Six protons and six neutrons in the 0f7/2 shell with an attraction in J = 7 pairs alone: bounds on the lowest I = 3, T = 0 level

Six protons and six neutrons occupy one j = 7/2 orbit, a finite basis of 16 states. In MeV,
H = −n₇,
where n_J counts the pairs of angular momentum J = 0, …, 7 (isospin 1 for even J, 0 for odd). The lowest level thus has as many J = 7 pairs as its quantum numbers permit. Bound E, the lowest of the two levels with total spin I = 3 and isospin T = 0.

After allowing for any numerical error, bounds are rounded outwards (lower ones down, upper ones up). Gaps and percentages come from the printed numbers.

⟨H⟩ depends only on the mean n_J ≥ 0, so minimizing it under any conditions that every state obeys bounds E from below. There are 12·11/2 = 66 pairs, so E ≥ 66·(−1) = −66. Written as a sum over pairs, T² fixes Y = n₀ + n₂ + n₄ + n₆ at T(T + 1)/2 + 3·12·10/8 = 45. Likewise I² fixes X = 2 n₁ + 6 n₂ + 12 n₃ + 20 n₄ + 30 n₅ + 42 n₆ + 56 n₇ at I(I + 1) + 12·10·j(j + 1) = 12 + 1890 = 1902. These sum rules give −21.00, at n₂ = 87/7, n₄ = 228/7 and n₇ = 21.

The square of the rank-k multipole operator (k = 2, …, 7) can't be negative. Recoupled into pairs, it is G_k = 12 + 2 Σ R_k(J) n_J ≥ 0, with R_k(J) = −8(−1)^J{7/2 7/2 J; 7/2 7/2 k} (a 6j symbol). The isovector one (k ≥ 1) is G′_k = 36 + 2 (Σ_(J even) − 3 Σ_(J odd)) R_k(J) n_J ≥ 0. The four holes form pairs too. In a channel of w = 2J + 1 (singlet) or 3(2J + 1) (triplet) states, reordering the operators counts h_J = n_J + w(1 − 2·12/16) ≥ 0 of them, so n₀ ≥ 3/2, n₁ ≥ 3/2, n₂ ≥ 15/2, n₃ ≥ 7/2, n₄ ≥ 27/2, n₅ ≥ 11/2, n₆ ≥ 39/2 and n₇ ≥ 15/2. The SO(5) quasi-spin Casimir gives n₀ = [(12 − v)(10 − v)/4 + t(t + 1)]/8 at seniority v and reduced isospin t. State counting allows (v, t) = (4, 0), so n₀ = 3/2.

Of these 22 inequalities the minimum violates ten. Each step imposes the violated one that raises the bound most. Only the closest runners-up are named, and bounds come from the unrounded minima.
1. G′₁ = 36 − (126 n₀ − 354 n₁ + 102 n₂ − 234 n₃ + 46 n₄ − 18 n₅ − 42 n₆ + 294 n₇)/63 is −106 there. Imposing G′₁ ≥ 0 gives E ≥ −13.28, at n₀ = 249/14, n₁ = 139/18, n₆ = 381/14 and n₇ = 239/18. In its place, n₅ ≥ 11/2 would give −15.50, n₃ ≥ 7/2 would give −17.50 and n₆ ≥ 39/2 would give −19.28.
2. Imposing n₅ ≥ 11/2 gives E ≥ −10.43, at n₀ = 249/14, n₁ = 137/27, n₅ = 11/2, n₆ = 381/14 and n₇ = 563/54. In its place, G′₂ (which was −21) would give −12.34, n₃ ≥ 7/2 would give −12.63 and G′₇ (which was −36) would give −12.92.
3. Imposing n₃ ≥ 7/2 gives E ≥ −9.78, at n₀ = 249/14, n₁ = 20/9, n₃ = 7/2, n₅ = 11/2, n₆ = 381/14 and n₇ = 88/9. In its place, n₂ ≥ 15/2 would give no gain.
4. Imposing n₂ ≥ 15/2 gains nothing, but moves the minimum to n₀ = 159/14, n₁ = 20/9, n₂ = 15/2, n₃ = 7/2, n₅ = 11/2, n₆ = 183/7 and n₇ = 88/9.
5. Imposing n₄ ≥ 27/2 gains nothing, but moves the minimum to n₀ = 30/7, n₁ = 20/9, n₂ = 15/2, n₃ = 7/2, n₄ = 27/2, n₅ = 11/2, n₆ = 138/7 and n₇ = 88/9.
6. G₃ = 12 − (462 n₀ + 286 n₁ + 22 n₂ − 186 n₃ − 202 n₄ + 6 n₅ + 238 n₆ − 98 n₇)/231 is −1.72 there. Imposing G₃ ≥ 0 gains nothing, but moves the minimum to n₀ = 176/51, n₁ = 20/9, n₂ ≈ 8.47, n₃ = 7/2, n₄ = 27/2, n₅ = 11/2, n₆ ≈ 19.58 and n₇ = 88/9.
7. Imposing n₀ ≤ 3/2 gains nothing, but moves the minimum to n₀ = 3/2, n₁ = 20/9, n₂ = 43/4, n₃ = 7/2, n₄ = 27/2, n₅ = 11/2, n₆ = 77/4 and n₇ = 88/9.
8. Imposing n₆ ≥ 39/2 gives E ≥ −9.62, at n₀ = 3/2, n₁ = 43/18, n₂ = 21/2, n₃ = 7/2, n₄ = 27/2, n₅ = 11/2, n₆ = 39/2 and n₇ = 173/18.
Now all 22 hold, and G′₁, n₂ ≥ 15/2 and G₃ are no longer tight. The linear program's multipliers give a certificate, in which no term after the first is negative in this sector. Using Σ n_J = 66,
H = −173/18 + (14/27) h₅ + (5/27) h₃ + (7/27) h₄ + (1/9) (3/2 − n₀) + (2/3) h₆ + (2/27) (Y − 45) − (1/54) (X − 1902) ≥ −173/18.
Leaving out one group at a time, the linear program falls to −10.37 without the hole pairs and to −9.78 without seniority, and can spare the G′_k, the even-rank G_k or the odd-rank G_k.

Trial states in this sector bound E from above. One of greatest G₂, with n_J ≈ 1.50, 2.04, 8.70, 4.08, 15.00, 6.46, 19.80, 8.42, gives E ≤ −8.41. The best I = 3, T = 0 vector in 56 determinants (70 ms), with n_J ≈ 1.50, 1.84, 8.92, 4.03, 15.00, 6.66, 19.58, 8.47, gives E ≤ −8.46. The best vector's excess of 1.16 MeV over −9.62 comes from the certificate's terms (multiplier times value in the unrounded state), led by (14/27)·1.16 for h₅ (52%), (7/27)·1.50 for h₄ (34%), (5/27)·0.530 for h₃ (8%) and (2/3)·0.0781 for h₆ (4%). The other 2% is rounding.

For O of the form a†a†a† (T1) or a†a†a (T2), the three-body terms of O†O + OO† ≥ 0 cancel, which leaves 37 matrix conditions on the n_J, of size ≤ 8. Step 8 violates five, above all T2 at rank 9/2 and isospin 1/2. That one implies 36 n₀ + 34 n₁ − 41 n₂ + 152 n₃ − 15 n₄ + 60 n₅ + 10 n₆ − 60 n₇ ≥ 0, where step 8 has −17, and this cut alone gives −9.59. With all 37, a minimum (uncertified) has n_J ≈ 1.50, 2.10, 10.46, 3.89, 13.50, 5.50, 19.54, 9.51.
conditions | E ≥ | gap | time
sum rules | −21.00 | 1254% | <1 ms
linear program | −9.62 | 116% | 2 ms
+ T1 | −9.62 | 116% | 20 ms
+ T2 | −9.52 | 106% | 50 ms
Gaps to the upper bound are shares of the 1 MeV spread of the pair energies. So −9.52 ≤ E ≤ −8.46 MeV, with the lower bound from the T2 row, whose own certificate isn't printed.

Nearby spins have these numbers of levels, two lower bounds and upper bound.
I | levels | linear program | + T1, T2 | E ≤
0 | 3 | −9.60 | −9.52 | −9.50
2 | 4 | −9.64 | −9.54 | −9.49
3 | 2 | −9.62 | −9.52 | −8.46
4 | 5 | −9.82 | −9.60 | −9.50
5 | 2 | −9.87 | −9.59 | −8.58
6 | 5 | −9.92 | −9.68 | −9.50
7 | 2 | −9.99 | −9.70 | −8.99
8 | 3 | −10.06 | −9.76 | −9.53
A further trial vector, of unrestricted spin, puts the lowest T = 0 level at or below −10.03. Run on all 11 possible spins, listed or not, the linear program leaves 8 ≤ I ≤ 12 for it, the least bound among the rest being −9.99 at I = 7. Adding T1 and T2 proves that I = 12, the least bound among the rest being −9.89 at I = 10.